Anticommuting sets for the transverse-field Ising model on an infinite chain with third-neighbour bonds

Each site has a spin ½ with Pauli matrices X, Y, Z, and a string is a product of these. H is the sum of h over all shifts of the site numbers. Enclose the ground-state energy per site, e₀, for
  (a) h = −3Z₁Z₂ − 3Z₁Z₄ − X₁
  (b) h = 2Z₁Z₂ + Z₁Z₄ − 2X₁

Bounds are rounded outwards (lower ones down, upper ones up). Percentages come from the rounded numbers as printed.

(a) Giving each term its own lowest eigenvalue, e₀ ≥ −7. After averaging the state over shifts, a string and its shifts have the same mean. These terms anticommute:
  Z₁Z₂ with X₁, X₂
  Z₁Z₄ with X₁, X₄
A sum Σ aP of mutually anticommuting strings squares to Σ a², so it is at least −√(Σ a²). Splitting the terms into such groups,
  −X₁ − 3Z₁Z₂ ≥ −√(1 + 9) = −√10
  −3Z₁Z₄ ≥ −3
and e₀ ≥ −3 − √10 ≥ −6.1623.

Putting a = ⟨P⟩ gives Σ⟨P⟩² ≤ 1 on any such set. These inequalities can be added with weights, even where the sets overlap. The weighted sets
  1 × {Z₁Z₂, X₁}
  1 × {Z₁Z₄, X₁}
add up to ⟨Z₁Z₂⟩² + ⟨Z₁Z₄⟩² + 2⟨X₁⟩² ≤ 2. By Cauchy–Schwarz, with each squared coupling divided by its coefficient in that sum,
  ⟨h⟩² ≤ 2·(9 + 9 + 1/2) = 37,
so e₀ ≥ −√37 ≥ −6.0828.

For an upper bound, take the uniform mixture with Z₁Z₂ = Z₂Z₃ = 1, repeated every two sites. Only products of the fixed strings have nonzero means, so ⟨Z₁Z₄⟩ = ⟨Z₂Z₅⟩ = 1, ⟨X₁⟩ = ⟨X₂⟩ = 0. The terms of h and of its shift by 1 give e₀ ≤ [−3 − 3 − 3 − 3]/2 = −6.

Hence −6.0828 ≤ e₀ ≤ −6, a gap of 1.4% of the trial energy's depth below the spectrum's mean (at 0). A ring of 12 sites gives −6.042 (uncertified).

(b) Term by term, e₀ ≥ −5. Grouping the terms,
  −2X₁ + 2Z₁Z₂ ≥ −√(4 + 4) = −2√2
  Z₁Z₄ ≥ −1
and e₀ ≥ −1 − 2√2 ≥ −3.8285.

The weighted sets
  2 × {Z₁Z₂, X₁}
  1 × {Z₁Z₄, X₁}
add up to 2⟨Z₁Z₂⟩² + ⟨Z₁Z₄⟩² + 3⟨X₁⟩² ≤ 3. By Cauchy–Schwarz,
  ⟨h⟩² ≤ 3·(4/2 + 1 + 4/3) = 13,
so e₀ ≥ −√13 ≥ −3.6056.

For an upper bound, take these blocks side by side (unnormalized, with Z = 1 on ↑), repeated every two sites:
  |↑⟩ + 6|↓⟩ on site 1, with ⟨X₁⟩ = 12/37, ⟨Z₁⟩ = −35/37
  6|↑⟩ + |↓⟩ on site 2, with ⟨X₂⟩ = 12/37, ⟨Z₂⟩ = 35/37
A term's mean is the product of its parts' means in the blocks. The terms of h and of its shift by 1 give e₀ ≤ [2·(−35/37)·(35/37) + (−35/37)·(35/37) − 2·(12/37) + 2·(35/37)·(−35/37) + (35/37)·(−35/37) − 2·(12/37)]/2 = −4563/1369 ≤ −3.3330.

Hence −3.6056 ≤ e₀ ≤ −3.3330, a gap of 8.2% of the trial energy's depth below the spectrum's mean (at 0). A ring of 12 sites gives −3.337.